Zero-point energy of ²⁴Mg²⁸Si⁺ from local energies

The ²Π state of ²⁴Mg²⁸Si⁺, not rotating and with electron spin ignored, is modelled in cm⁻¹ on the whole line by

H = −1.58 d²/dx² + V, V = 12370y² + 1100y⁴, y = 1 − e⁻ˣ < 1.

Here x = 1.1(r − 2.714) for a bond length r in Å, and the reduced mass 12.914 u gives the kinetic coefficient K = 1.58. V was fitted to CCSD(T)/def2-TZVPP energies from 2.38 to 3.31 Å (rms error 2 cm⁻¹ about its unrounded minimum) and made to keep a single well outside that range; the rounded numbers define H.

Enclose the lowest eigenvalue E₀, and test the spectroscopic formulas for ²⁴Mg²⁸Si⁺ against it. All claims are about this model, not about experiment.

Bounds, including any figure marked "at least", are rounded outwards (lower ones down, upper ones up). Slacks and percentages come from the printed numbers.

Expanding, V = 12370(x² − x³ + 0.6723x⁴ + …). Perturbation theory then gives levels Y₀₀ + ωₑ(v + ½) − ωₑxₑ(v + ½)², with ωₑ = 2√(1.58·12370) = 279.604006, ωₑxₑ = 1.369248 and Dunham's constant Y₀₀ = 0.052688.

A Morse curve D(y − η)² has levels (2v + 1)√(KD)(1 − η) − K(v + ½)². With D = 12380 and η = 0, V minus that curve is about −10y² + 1100y⁴, which is at least −0.023 (lowest at y = −0.067). So

E₀ ≥ √(1.58·12380) − 1.58/4 − 0.023 ≥ 139.440.

For A = d/dx + W(y), H = K A†A + U with U = V − KW² + K(1 − y)dW/dy, so E₀ ≥ min U. A linear W repeats the Morse comparison. A term wy² in W keeps U bounded below for |w| < √(1100/1.58) = 26.4. Take

W = −0.5 + 88.53y,
U ≈ 139.4824 − 13.35y² + 1100y⁴.

U has minima 139.4419 at y = −0.078 and 139.4419 at y = 0.078, so E₀ ≥ 139.441. That is no real gain over the Morse bound. It is still 0.071 under the best upper bound below, 139.5117962. In an uncertified grid solution the discarded K⟨A†A⟩ accounts for 9.3×10⁻⁵ cm⁻¹, and the rest is the mean of U above the bound.

From above, take φ = exp(−88.1x − 88.6e⁻ˣ). Integrating by parts, 177.2⟨yⁿ⁺¹⟩ = (1 − n)⟨yⁿ⟩ + n⟨yⁿ⁻¹⟩, so ⟨y⟩ = 0.005643, ⟨y²⟩ = 0.00564334086, ⟨y³⟩ = 3.185×10⁻⁵ and ⟨y⁴⟩ = 9.518244×10⁻⁵. The kinetic energy is 1.58·88.1/2, and

E₀ ≤ ⟨H⟩ ≈ 69.5990000 + 69.8081264 + 0.1047007, at most 139.511828.

The local energy Hφ/φ ≈ 139.593 − 32.94y² + 1100y⁴ has variance σ² = 0.034302. Also V ≥ 12400y² − 0.3, which puts E₁ above 416. Temple's inequality, E₀ ≥ ⟨H⟩ − σ²/(E₁ − ⟨H⟩), then lowers ⟨H⟩ by 0.034302/(416 − 139.511828) ≈ 0.0001241, to E₀ ≥ 139.511703.

Now multiply φ by a polynomial F(y). Any positive ψ gives Barta's bound E₀ ≥ min Hψ/ψ, which is the factorization with W = −ψ′/ψ; a linear program chooses F for it. Temple's bound uses the F of lowest energy (Ritz's). Each slack is the distance below 139.5117962, relative to the anharmonic shift |E₀ − ωₑ/2| = 0.290.

degree ≤ | Barta | slack | Temple | slack | Ritz (upper) | time
0 | 139.34 | 59% | 139.511703 | 0.032% | 139.511828 | 200 ms
2 | 139.441 | 24% | 139.511707 | 0.031% | 139.511824 | 400 ms
4 | 139.443 | 24% | 139.5117939 | 0.00079% | 139.5117968 | 600 ms
6 | 139.5095 | 0.79% | 139.5117961 | 3.4×10⁻⁵% | 139.5117962 | 900 ms
8 | 139.51169 | 0.037% | 139.5117961 | 3.4×10⁻⁵% | 139.5117962 | 1.4 s

Barta's certificate for degree ≤ 4 is F = 1 + 0.0004y + 0.037y² + 0.048y³ + 0.007y⁴. Its local energy dips to 139.4439 at y = −0.079 and 139.4435 at y = 0.070, while φ has an rms width of 0.075 in y. Sturm's theorem shows that neither F nor (H − 139.443)(Fφ)/φ has a root with y ≤ 1.

No Barta bound in the table passes Temple's for φ alone. For ²⁴Mg²⁸Si⁺ the best enclosure is 139.5117961 ≤ E₀ ≤ 139.5117962 cm⁻¹. Hence ωₑ/2 = 139.802 is too high by at least 0.29, ωₑ/2 − ωₑxₑ/4 = 139.4597 is too low by at least 0.052 and ωₑ/2 − ωₑxₑ/4 + Y₀₀ = 139.512379 is too high by at least 0.00058.

Gaps and ratios use the printed bounds unless stated. Intermediate decimals and uncertified values are each rounded from full precision. The final lower bound is the table's at degree 6, and the worked certificates are lower rungs.